# A lower bound from sets of anticommuting Pauli strings: 2 electrons in 2 orbitals of the anion CC1=B[CH-]1

The anion C₃H₄B⁻ (SMILES CC1=B[CH-]1, with its heavy atoms numbered from the left). Bond lengths in Å: C2–B 1.56; B–C4 1.55; C2–C4 1.33. We keep 2 electrons in 2 localized RHF/cc-pVDZ orbitals, and freeze the other 26. Filled in the mean field: 1 = π(C2–B–C4). Empty: 2 = π*(C2–C4).

H = Σ h_pq E_pq + ½ Σ (pq|rs) (E_pq E_rs − δ_qr E_ps), where E_pq = a†_p↑ a_q↑ + a†_p↓ a_q↓. It is defined by these rounded integrals, in units of 10 millihartree, with h_pq = h_qp and (pq|rs) = (qp|rs) = (rs|pq). Any others are zero.
h11 = −62, h22 = −28
(11|11) = 43, (11|22) = 44, (22|22) = 50
(12|12) = 12
(22|12) = 1

Proved bounds are rounded outwards, and the gaps between them come from the printed numbers. Means, estimates and other approximate numbers below are rounded one at a time, so a list of them can miss its exact total in the last digit, and one that shows as zero may just be small. The bounds and gains that are used to compare choices come from unrounded coefficients, so a proof with rounded ones can differ from them. Choices that are combined are tuned again together, so their gains do not simply add.

The aim is to bound the lowest energy E with one up and one down electron from below, mainly by using which terms of H anticommute.

## Pauli strings

Give each spin orbital a qubit, and write a string as its 2 up qubits, a dot and its 2 down qubits. The Jordan–Wigner mapping turns an occupation into (1 − Z)/2, and a hop a†_p a_q + a†_q a_p into (XZ…ZX + YZ…ZY)/2, running from p to q. With fixed numbers of up and down electrons, exchanging X and Y in a half that has an even number of each, as all of ours do, leaves a string's mean unchanged, and so does exchanging the two halves, in a ground state that is even or odd under reversing all spins. So we may add up the coefficients of such equivalent strings, and later use whichever of them is convenient. Then E is the mean, in that ground state, of
−28.75 + 2.5 ZI·II − 35 IZ·II + 16 ZZ·II + 10.75 ZI·ZI + 22 ZI·IZ + 12.5 IZ·IZ + XX·II − XX·IZ + 12 XX·XX

Each string P has P² = 1, so 1 ± P = (1 ± P)²/2 is a square. Bounding every string by itself gives E ≥ −28.75 − 112.75 = −141.5.

## A trial state

H is small enough to diagonalize numerically, so we use the ground state and its energy to choose a short trial state, allowing up to nine configurations and 36 determinants in all. For an upper bound, mix these configurations, where |20⟩ means a†_1↑ a†_1↓ acting on the vacuum, and so on:
φ1 = |20⟩
φ2 = |02⟩
The determinant |20⟩ has the energy −2·62 + 43 = −81. By the Slater–Condon rules, the lower triangle of ⟨φi|H + 81|φj⟩ is
φ1: 0
φ2: 12, 75
Take ψ = 20 φ1 − 3 φ2. Then ⟨ψ|H + 81|ψ⟩ = −765 and ⟨ψ|ψ⟩ = 409, so E ≤ −81 − 765/409 ≤ −82.87.

## Using the numbers of electrons

A term c P wastes |c| + c ⟨P⟩, which we work out, like the later slacks and sums of squares, from unrounded means. In ψ, the strings with only Z waste about 48.2, because they can't all take their best signs at once, and the others waste 10.5. But the numbers of electrons are fixed, so
M↑ = ZI·II + IZ·II
is zero. So we can add ½ (M B + B M) for any B, which is the product M B without the pairs of strings that anticommute. Each string in B adds its coefficient to all its products with a single Z, so it can reduce several of them at once. We can also subtract a product (1 ± P)(1 ± P′) of commuting strings, which is a square, and wastes little if one factor nearly vanishes in ψ. We let B have a constant, each single Z and each hop with a nonzero (pq|rr), and allow every product in which P and P′ are single Z, or are ZZ that share a Z. We expect good multiples to cancel the strings whose signs are wrong for ψ, and to leave large ones with the right sign, as the next step will need those. To find the multiples, we don't use ψ, but look ahead, and tune them for a high bound together with sets of anticommuting strings of any size, with a small penalty on the products. We keep those multiples throughout, though others may suit single strings or pairs better. With multiples that were tuned numerically, together with anticommuting sets, adding
M↑ (0.25 − 10.75 II·ZI − 11.25 II·IZ)
and subtracting
1.25(1 − IZ·II)(1 − II·IZ)
leaves the constant −30 and these strings.

| string | coefficient | mean in ψ |
| --- | --- | --- |
| ZI·II | 2.75 | −0.96 |
| IZ·II | −32.25 | 0.96 |
| ZZ·II | 16 | −1.00 |
| XX·II | 1 | 0.00 |
| XX·IZ | −1 | 0.00 |
| XX·XX | 12 | −0.29 |

The product wastes about 0.1. Now the strings with only Z waste about 1.5 and the others 10.5, and bounding each by itself gives E ≥ −30 − 65 = −95.

## Pairs of anticommuting strings

Two strings anticommute when the number of places at which they have different letters, neither of them I, is odd. If all the strings in A = Σ c P anticommute with each other, their cross terms cancel and A² = Σ c². So for any r ≥ √(Σ c²), r + A ≥ (r + A)²/2r ≥ 0, and the whole set costs r in place of Σ |c|. We take r to be that root, rounded up. A small term x that joins a large term z then adds only about x²/2z. So we expect a string whose mean is small to do best with a partner that is large and already has the right sign. A large string can be divided among several sets, and it is best divided in proportion to the sizes of its partners.

Searching numerically through the eight inequivalent pairs for the best bound, and then dropping any that add little, gives these.

| set | r | slack in ψ |
| --- | --- | --- |
| −2.5 IZ·II + XX·II | 2.7 | 0.31 |
| −2.5 IZ·II − XX·IZ | 2.7 | 0.31 |
| 2.75 ZI·II + 1.1 XX·XX | 2.97 | 0.02 |
| −27.25 IZ·II + 10.9 XX·XX | 29.35 | 0.10 |

That leaves, outside any set,
16 ZZ·II
whose sizes add up to 16, with a slack of about 0.00 in ψ.
Hence E ≥ −30 − 2.7 − 2.7 − 2.97 − 29.35 − 16 = −83.72.

## Larger sets

The same square shows that the means of anticommuting strings obey the uncertainty relation Σ ⟨P⟩² ≤ 1. The bound above, with its best shares, would be reached if each string had the mean −c/r of its set, or ±1 outside any set. A larger set can help only if those means break the relation. Repeat the numerical search, with sets of any size. Its result includes one larger set. The table has that one, and for comparison one random set, cut to its three largest strings. The last column is what each would add alone to the pairs' bound (computed, not proved).

| source | strings | means that reach the bound | their sum of squares | the same sum in ψ | gain |
| --- | --- | --- | --- | --- | --- |
| the search | IZ·II, XX·IZ, XX·XX | 0.93, 0.37, −0.37 | 1.14 | 1.00 | 0.3 |
| random | ZI·II, XX·IZ, XX·XX | −0.93, 0.37, −0.37 | 1.14 | 1.00 | 0.2 |

In full, that search gives these sets.

| set | r | slack in ψ |
| --- | --- | --- |
| 2.75 ZI·II + XX·II | 2.93 | 0.30 |
| −32.25 IZ·II − XX·IZ + 12 XX·XX | 34.43 | 0.08 |

That leaves, outside any set,
16 ZZ·II
whose sizes add up to 16, with a slack of about 0.00 in ψ.
Hence E ≥ −30 − 2.93 − 34.43 − 16 = −83.36.

## Result

So −83.36 ≤ E ≤ −82.87 is proved for this Hamiltonian. The window is 0.49 wide (about 4.9 millihartree). Diagonalizing in floating point gives E ≈ −82.87, which isn't part of the proof.

# The same method for 5 electrons in 4 orbitals of the radical cation of hydroxyacetone with its H6–C1–C2–O3 dihedral at 90°

C₃H₆O₂⁺, the radical cation of hydroxyacetone (SMILES CC(=O)CO, with its heavy atoms numbered from the left), turned about its C1–C2 bond so that the dihedral H6–C1–C2–O3 is 90° (from 19°). Bond lengths in Å: C2–O3 1.17. We keep 5 electrons in 4 atom-centred combinations of ROHF/6-31G orbitals of the doublet, and freeze the other 34. They are 1 = p(C2), 2 = p(O3), 3 = p(O5), 4 = p′(O3). Only the Coulomb integrals (pp|qq) and the larger exchange integrals (pq|pq) are kept, and the mean field of the others is included in h. Off-diagonal elements of h that are smaller than 20 millihartree are dropped.

H = Σ h_pq E_pq + ½ Σ (pq|rs) (E_pq E_rs − δ_qr E_ps), where E_pq = a†_p↑ a_q↑ + a†_p↓ a_q↓. It is defined by these rounded integrals, in units of 10 millihartree, with h_pq = h_qp and (pq|rs) = (qp|rs) = (rs|pq). Any others are zero.
h11 = −176, h22 = −254, h33 = −209, h44 = −237, h12 = −19, h34 = −4
(11|11) = 64, (11|22) = 37, (11|33) = 21, (11|44) = 37, (22|22) = 84, (22|33) = 19, (22|44) = 63, (33|33) = 75, (33|44) = 22, (44|44) = 60
(24|24) = 3

The aim is to bound the lowest energy E with three up and two down electrons from below, mainly by using which terms of H anticommute.

## Pauli strings

Give each spin orbital a qubit, and write a string as its 4 up qubits, a dot and its 4 down qubits. With fixed numbers of up and down electrons, exchanging X and Y in a half that has an even number of each, as all of ours do, leaves a string's mean unchanged. So we may add up the coefficients of such equivalent strings, and later use whichever of them is convenient. Then E is the mean, in the ground state, of
−607.75 + 24.5 ZIII·IIII + 47.25 IZII·IIII + 54.75 IIZI·IIII + 43.25 IIIZ·IIII + 24.5 IIII·ZIII + 47.25 IIII·IZII + 54.75 IIII·IIZI + 43.25 IIII·IIIZ + 9.25 ZZII·IIII + 5.25 ZIZI·IIII + 9.25 ZIIZ·IIII + 16 ZIII·ZIII + 9.25 ZIII·IZII + 5.25 ZIII·IIZI + 9.25 ZIII·IIIZ + 4.75 IZZI·IIII + 15 IZIZ·IIII + 9.25 IZII·ZIII + 21 IZII·IZII + 4.75 IZII·IIZI + 15.75 IZII·IIIZ + 5.5 IIZZ·IIII + 5.25 IIZI·ZIII + 4.75 IIZI·IZII + 18.75 IIZI·IIZI + 5.5 IIZI·IIIZ + 9.25 IIIZ·ZIII + 15.75 IIIZ·IZII + 5.5 IIIZ·IIZI + 15 IIIZ·IIIZ + 9.25 IIII·ZZII + 5.25 IIII·ZIZI + 9.25 IIII·ZIIZ + 4.75 IIII·IZZI + 15 IIII·IZIZ + 5.5 IIII·IIZZ − 19 XXII·IIII − 4 IIXX·IIII − 19 IIII·XXII − 4 IIII·IIXX + 3 IXZX·IXZX

Bounding every string by itself gives E ≥ −607.75 − 656.75 = −1264.5.

## A trial state

H is small enough to diagonalize numerically, so we use the ground state and its energy to choose a short trial state, allowing up to nine configurations and 36 determinants in all. For an upper bound, mix these configurations, where |022↑⟩ means a†_2↑ a†_2↓ a†_3↑ a†_3↓ a†_4↑ acting on the vacuum, and so on:
φ1 = |022↑⟩
φ2 = |↑↓2↑⟩ − |↓↑2↑⟩
φ3 = |202↑⟩
φ4 = |↑↓↑2⟩ − |↓↑↑2⟩
φ5 = |02↑2⟩
The determinant |022↑⟩ has the energy −2·254 − 2·209 − 237 + 84 + 75 + 4·19 + 2·63 + 2·22 − 3 = −761. By the Slater–Condon rules, the lower triangle of ⟨φi|H + 761|φj⟩ is
φ1: 0
φ2: −38, 21
φ3: 0, −38, 95
φ4: 0, 8, 0, 52
φ5: 4, 0, 0, −38, 42
Take ψ = 20 φ1 + 13 φ2 + 4 φ3 − 2 φ4 − 2 φ5. Then ⟨ψ|H + 761|ψ⟩ = −19307 and ⟨ψ|ψ⟩ = 766, so E ≤ −761 − 19307/766 ≤ −786.20.

## Using the numbers of electrons

A term c P wastes |c| + c ⟨P⟩, which we work out, like the later slacks and sums of squares, from unrounded means. In ψ, the strings with only Z waste about 461.6, because they can't all take their best signs at once, and the others waste 16.7. But the numbers of electrons are fixed, so
M↑ = 2 + ZIII·IIII + IZII·IIII + IIZI·IIII + IIIZ·IIII
M↓ = IIII·ZIII + IIII·IZII + IIII·IIZI + IIII·IIIZ
are zero. So we can add ½ (M B + B M) for any B, which is the product M B without the pairs of strings that anticommute. With multiples that were tuned numerically, together with anticommuting sets, adding
M↑ (−26.25 − 1.75 ZIII·IIII − 7.5 IZII·IIII + 2 IIZI·IIII − 7.5 IIIZ·IIII − 2 IIII·ZIII − 8.5 IIII·IZII − 2.25 IIII·IIZI − 7.75 IIII·IIIZ) + M↓ (−27.5 − 1.5 ZIII·IIII − 7.25 IZII·IIII + 2.25 IIZI·IIII − 7.25 IIIZ·IIII − 3.75 IIII·ZIII − 5.5 IIII·IZII − 5.5 IIII·IIIZ)
and subtracting
5.25(1 − ZIII·IIII)(1 − IIII·ZIII) + 2.5(1 + IZII·IIII)(1 + IIII·IZII) + 19(1 + IIZI·IIII)(1 + IIII·IIZI) + 5.5(1 + ZIZI·IIII)(1 + ZIII·ZIII) + 1.5(1 + ZIII·ZIII)(1 + ZIII·IIZI) + 0.75(1 − IZZI·IIII)(1 + IZII·IZII) + 0.75(1 + IZII·IZII)(1 − IZII·IIZI) + 0.75(1 + IZII·IZII)(1 + IZII·IIIZ)
leaves the constant −725.75 and these strings.

| string | coefficient | mean in ψ |
| --- | --- | --- |
| IZII·IIII | 3.5 | −0.51 |
| IIZI·IIII | 13.5 | −1.00 |
| IIIZ·IIII | 2 | −1.00 |
| IIII·ZIII | −1.75 | 0.51 |
| IIII·IZII | 0.25 | −0.51 |
| IIII·IIZI | 3.75 | −0.97 |
| IIII·IIIZ | 0.25 | 0.97 |
| ZIII·ZIII | 0.25 | 0.10 |
| ZIII·IZII | −0.75 | −0.10 |
| IZII·IZII | 0.5 | 0.10 |
| IZII·IIZI | −4 | 0.50 |
| IIZI·IZII | −0.75 | 0.51 |
| IIZI·IIZI | −0.25 | 0.97 |
| IIIZ·IIZI | −4 | 0.97 |
| IIII·IZIZ | 3.25 | −0.50 |
| XXII·IIII | −19 | 0.83 |
| IIXX·IIII | −4 | 0.00 |
| IIII·XXII | −19 | 0.83 |
| IIII·IIXX | −4 | 0.24 |
| IXZX·IXZX | 3 | 0.00 |

The products waste about 1.5. Now the strings with only Z waste about 9.1 and the others 16.7, and bounding each by itself gives E ≥ −725.75 − 87.75 = −813.5.

## Pairs of anticommuting strings

Searching numerically through the 35 inequivalent pairs for the best bound, and then dropping any that add little, gives these.

| set | r | slack in ψ |
| --- | --- | --- |
| 3.5 IZII·IIII − 8.6 XXII·IIII | 9.29 | 0.42 |
| 0.25 ZIII·ZIII − 0.6 XXII·IIII | 0.65 | 0.18 |
| −4 IZII·IIZI − 9.8 XXII·IIII | 10.59 | 0.52 |
| 13.5 IIZI·IIII − 4 IIXX·IIII | 14.09 | 0.59 |
| −1.75 IIII·ZIII − 3.7 IIII·XXII | 4.1 | 0.16 |
| −0.75 ZIII·IZII − 1.6 IIII·XXII | 1.77 | 0.52 |
| 0.5 IZII·IZII − 1.1 IIII·XXII | 1.21 | 0.35 |
| −0.75 IIZI·IZII − 1.6 IIII·XXII | 1.77 | 0.07 |
| 3.25 IIII·IZIZ − 6.7 IIII·XXII | 7.45 | 0.31 |
| 3.75 IIII·IIZI − 1.9 IIII·IIXX | 4.21 | 0.12 |
| −4 IIIZ·IIZI − 2.1 IIII·IIXX | 4.52 | 0.14 |
| 2 IIIZ·IIII + IXZX·IXZX | 2.24 | 0.24 |
| −4.3 IIII·XXII + 2 IXZX·IYZY | 4.75 | 1.20 |

That leaves, outside any set,
0.25 IIII·IZII + 0.25 IIII·IIIZ − 0.25 IIZI·IIZI
whose sizes add up to 0.75, with a slack of about 0.62 in ψ.
Hence E ≥ −725.75 − 9.29 − 0.65 − 10.59 − 14.09 − 4.1 − 1.77 − 1.21 − 1.77 − 7.45 − 4.21 − 4.52 − 2.24 − 4.75 − 0.75 = −793.14.

## Larger sets

Repeat the numerical search, with sets of any size. Its result includes six larger sets. The table has the three with the largest r, and for comparison four random sets, cut to their three largest strings. The last column is what each would add alone to the pairs' bound (computed, not proved).

| source | strings | means that reach the bound | their sum of squares | the same sum in ψ | gain |
| --- | --- | --- | --- | --- | --- |
| the search | IZII·IIZI, XXII·IIII, IYZY·IXZX | 0.38, 0.93, −0.43 | 1.18 | 0.93 | 0.7 |
| the search | IZII·IIII, XXII·IIII, IYZY·IXZX | −0.38, 0.93, −0.43 | 1.18 | 0.94 | 0.6 |
| the search | IIIZ·IIZI, IIII·IIXX, IXZX·IXZX | 0.89, 0.46, −0.43 | 1.18 | 1.00 | 0.4 |
| random | IIII·IZII, IIII·XXII, IXZX·IYZY | −1.00, 0.90, −0.43 | 2.00 | 0.94 | 0.2 |
| random | IZII·IIZI, IIII·IIXX, IXZX·IXZX | 0.38, 0.46, −0.43 | 0.54 | 0.30 | 0.0 |
| random | IIZI·IZII, IIXX·IIII, IXZX·IXZX | 0.43, 0.28, −0.43 | 0.45 | 0.26 | 0.0 |
| random | IIIZ·IIZI, IIXX·IIII, IXZX·IXZX | 0.89, 0.28, −0.43 | 1.06 | 0.94 | 0.0 |

In full, that search gives these sets.

| set | r | slack in ψ |
| --- | --- | --- |
| 13.5 IIZI·IIII − 3.5 IIXX·IIII | 13.95 | 0.45 |
| −1.75 IIII·ZIII − 4.6 IIII·XXII | 4.93 | 0.25 |
| 0.25 ZIII·ZIII − 0.7 IIII·XXII | 0.75 | 0.20 |
| 0.5 IZII·IZII − 1.3 IIII·XXII | 1.4 | 0.38 |
| 3.25 IIII·IZIZ − 8.4 IIII·XXII | 9.01 | 0.47 |
| 3.75 IIII·IIZI − 1.9 IIII·IIXX | 4.21 | 0.12 |
| 2 IIIZ·IIII − 0.5 IIXX·IIII + 0.2 IXZX·IXZX | 2.08 | 0.08 |
| −4 IIIZ·IIZI − 2.1 IIII·IIXX + 0.4 IXZX·IXZX | 4.54 | 0.16 |
| −0.75 ZIII·IZII − 2 IIII·XXII + 0.2 IXZX·IYZY | 2.15 | 0.57 |
| −0.75 IIZI·IZII − 2 IIII·XXII + 0.2 IXZX·IYZY | 2.15 | 0.12 |
| 3.5 IZII·IIII − 8.9 XXII·IIII + 0.9 IYZY·IXZX | 9.61 | 0.49 |
| −4 IZII·IIZI − 10.1 XXII·IIII + 1.1 IYZY·IXZX | 10.92 | 0.60 |

That leaves, outside any set,
0.25 IIII·IZII + 0.25 IIII·IIIZ − 0.25 IIZI·IIZI
whose sizes add up to 0.75, with a slack of about 0.62 in ψ.
Hence E ≥ −725.75 − 13.95 − 4.93 − 0.75 − 1.4 − 9.01 − 4.21 − 2.08 − 4.54 − 2.15 − 2.15 − 9.61 − 10.92 − 0.75 = −792.2.

## Result

So −792.20 ≤ E ≤ −786.20 is proved for this Hamiltonian. The window is 6.00 wide (about 60 millihartree). Diagonalizing in floating point gives E ≈ −786.40, which isn't part of the proof.